Casimir bounds for Cu₉ as a 9-site fragment of the face-centred cubic lattice

All 9 sites are Cu²⁺ (s = 1/2). H = Σ J Sᵢ·Sⱼ over 18 bonds (model values, cm⁻¹):
J = 60 on 1–6, 1–7, 2–6, 2–8, 3–6, 3–7, 3–8, 7–9, 8–9
J = −10 on 1–3, 1–4, 2–3, 2–5, 3–9, 4–6, 5–6, 6–7, 6–8
Bound E₀, the lowest of its 512 energies, by splitting H into solvable pieces.

Bounds are rounded outwards (lower ones down, upper ones up). Gaps, the slack and its shares come from the printed numbers.

If H is a sum of pieces, E₀ is at least the sum of their lowest eigenvalues. S(A) sums the spins on the sites A, so S(A)² = Σ s(s+1) + 2Σ Sᵢ·Sⱼ. Two such spins of sizes a and b, coupled to c (written a ⊗ b → c), have S(A)·S(B) = [c(c+1) − a(a+1) − b(b+1)]/2. Images are under (1 2)(4 5)(7 8).

Minimizing each bond, E₀ ≥ −9×10×(1/2)×(1/2) − 9×60×(1/2)×(1/2 + 1) = −427.5. That would need S₃·S(6,7,8) = −3×0.75 = −2.25, below its minimum −1.25.

A star is a site with some of its neighbours. A linear program shares the couplings among stars:
  60 S₆·S(1,2,3) ≥ −60×(1/2)×(3/2 + 1) = −75
  60 S₇·S(1,3,9) ≥ −60×(1/2)×(3/2 + 1) = −75; likewise S₈·S(2,3,9)
  −10 S₁·S₃ ≥ −10×(1/2)×(1/2) = −2.5; likewise S₂·S₃
  −10 S₁·S₄ ≥ −10×(1/2)×(1/2) = −2.5; likewise S₂·S₅
  −10 S₃·S₉ ≥ −10×(1/2)×(1/2) = −2.5
  −10 S₄·S₆ ≥ −10×(1/2)×(1/2) = −2.5; likewise S₅·S₆
  −10 S₆·S₇ ≥ −10×(1/2)×(1/2) = −2.5; likewise S₆·S₈
So E₀ ≥ −75 − 2×75 − 2×2.5 − 2×2.5 − 2.5 − 2×2.5 − 2×2.5 = −247.5. Triangles and tetrahedra such as S(1,3,6,7)² gain nothing. Bicliques such as S(3,6)·S(1,2,7,8) gain nothing.

S(A)², S(B)² and S(A)·S(B) commute, so mixed pieces are solvable too, bonded or not:
  55 S₆·S(1,2,3) ≥ −55×(1/2)×(3/2 + 1) = −68.75
  60 S₇·S(1,3,9) ≥ −60×(1/2)×(3/2 + 1) = −75; likewise S₈·S(2,3,9)
  −10 S₄·S(1,6) + 2.5 S(1,6)² is least at 1/2 ⊗ 1 → 3/2: −10×0.5 + 2.5×2 = 0 [2 images]
  −10 S₁·S₃ ≥ −10×(1/2)×(1/2) = −2.5; likewise S₂·S₃
  5 S₃·S₆ ≥ −5×(1/2)×(1/2 + 1) = −3.75
  −10 S₃·S₉ ≥ −10×(1/2)×(1/2) = −2.5
  −10 S₆·S₇ ≥ −10×(1/2)×(1/2) = −2.5; likewise S₆·S₈
Pairs in several pieces get their full J: 55 + 5 = 60 on 1–6, 3–6 (and pairs equivalent by symmetry). Subtract the squares' s(s+1) terms, 10×0.75 = 7.5. So E₀ ≥ −68.75 − 2×75 − 2×2.5 − 3.75 − 2.5 − 2×2.5 − 7.5 = −242.5.

Any state's mean energy bounds E₀ from above. A collinear state with 6, 7, 8 down frustrates 4–6, 5–6 and gives −9×15 − 7×2.5 + 2×2.5 = −147.5. In a coupled state Sᵢ acts as gᵢS(A) (projection theorem), with g = 1 at first. Joining A to B adds the energy K times the product S(A)·S(B), where K = Σ J gᵢgⱼ over the bonds between them:
  Align S(2,3,9) to 3/2: g = 1/3, inner bonds −2×10×0.25 = −5.
  Align S(4,5) to 1: g = 1/2.
  Align S(6,7) to 1: g = 1/2, inner bonds −10×0.25 = −2.5.
  S(2,3,9) with S₈, 3/2 ⊗ 1/2 → 1: product (2 − 3.75 − 0.75)/2 = −1.25, K = 3×60×(1/3) = 60, energy −75; g scales by (3.75 − 1.25)/2 = 5/4 and −1/4.
  S₁ with S(2,3,8,9), 1/2 ⊗ 1 → 3/2: product (3.75 − 0.75 − 2)/2 = 0.5, K = −10×(5/12) = −25/6, energy −25/12; g scales by (0.75 + 0.5)/3.75 = 1/3 and 2/3.
  S(1,2,3,8,9) with S(6,7), 3/2 ⊗ 1 → 1/2: product (0.75 − 3.75 − 2)/2 = −2.5, K = 2×60×(1/3)×(1/2) + 4×60×(5/18)×(1/2) − 10×(−1/6)×(1/2) = 325/6, energy −1625/12; g scales by (3.75 − 2.5)/0.75 = 5/3 and −2/3.
  S(1,2,3,6,7,8,9) with S(4,5), 1/2 ⊗ 1 → 3/2: product (3.75 − 0.75 − 2)/2 = 0.5, K = −10×(1/2)×(5/9) − 10×(25/54)×(1/2) − 2×10×(−1/3)×(1/2) = −95/54, energy −95/108.
So E₀ ≤ −5 − 2.5 − 75 − 25/12 − 1625/12 − 95/108 < −220.87, with S = 3/2.

method | certified E₀ | relative gap to −230.67
18 bonds | ≥ −427.50 | 85%
+ 227 stars | ≥ −247.50 | 7.3%
+ 14 triangles and tetrahedra | ≥ −247.50 | 7.3%
+ 31 bicliques | ≥ −247.50 | 7.3%
11 pieces as above | ≥ −242.50 | 5.1%
best mixed pieces found (0.2 s) | ≥ −240.76 | 4.4%
SDP, ⟨O†O⟩ ≥ 0 for O linear in the spins (21 moments, <0.1 s) | ≥ −443.41 | 92%
SDP, O quadratic (219 moments, <0.1 s) | ≥ −231.38 | 0.31%
collinear | ≤ −147.50 | 36%
coupled | ≤ −220.87 | 4.2%
diagonalization (blocks ≤ 48, <0.1 s) | −230.68 to −230.67 | 0

Uncertified ⟨Sᵢ·Sⱼ⟩, averaged over images, in the ground state (coupled state in brackets): 0.235 (0.229) on 1–3, 0.123 (0.127) on 1–4, −0.411 (−0.382) on 1–6, −0.414 (−0.417) on 1–7, −0.386 (−0.347) on 3–6, −0.381 (−0.382) on 3–7, 0.236 (0.250) on 3–9, −0.054 (−0.083) on 4–6, 0.218 (0.229) on 6–7, −0.416 (−0.382) on 7–9. The last split's slack, −230.67 + 242.5 = 11.83, divides among its pieces by how far their means in that state (from unrounded correlations) exceed their minima:
piece | mean | minimum | share with images
60 S₇·S(1,3,9) | −72.72 | −75 | 39%
55 S₆·S(1,2,3) | −66.4 | −68.75 | 20%
−10 S₄·S(1,6) + 2.5 S(1,6)² | 1.0 | 0 | 17%
5 S₃·S₆ | −1.93 | −3.75 | 15%
−10 S₆·S₇ | −2.18 | −2.5 | 5%
−10 S₁·S₃ | −2.35 | −2.5 | 3%
−10 S₃·S₉ | −2.36 | −2.5 | 1%

Diagonalization finds S = 3/2 for the ground state. It puts other total spins, led by 1/2, above −229.78, so at least 0.89 cm⁻¹ higher.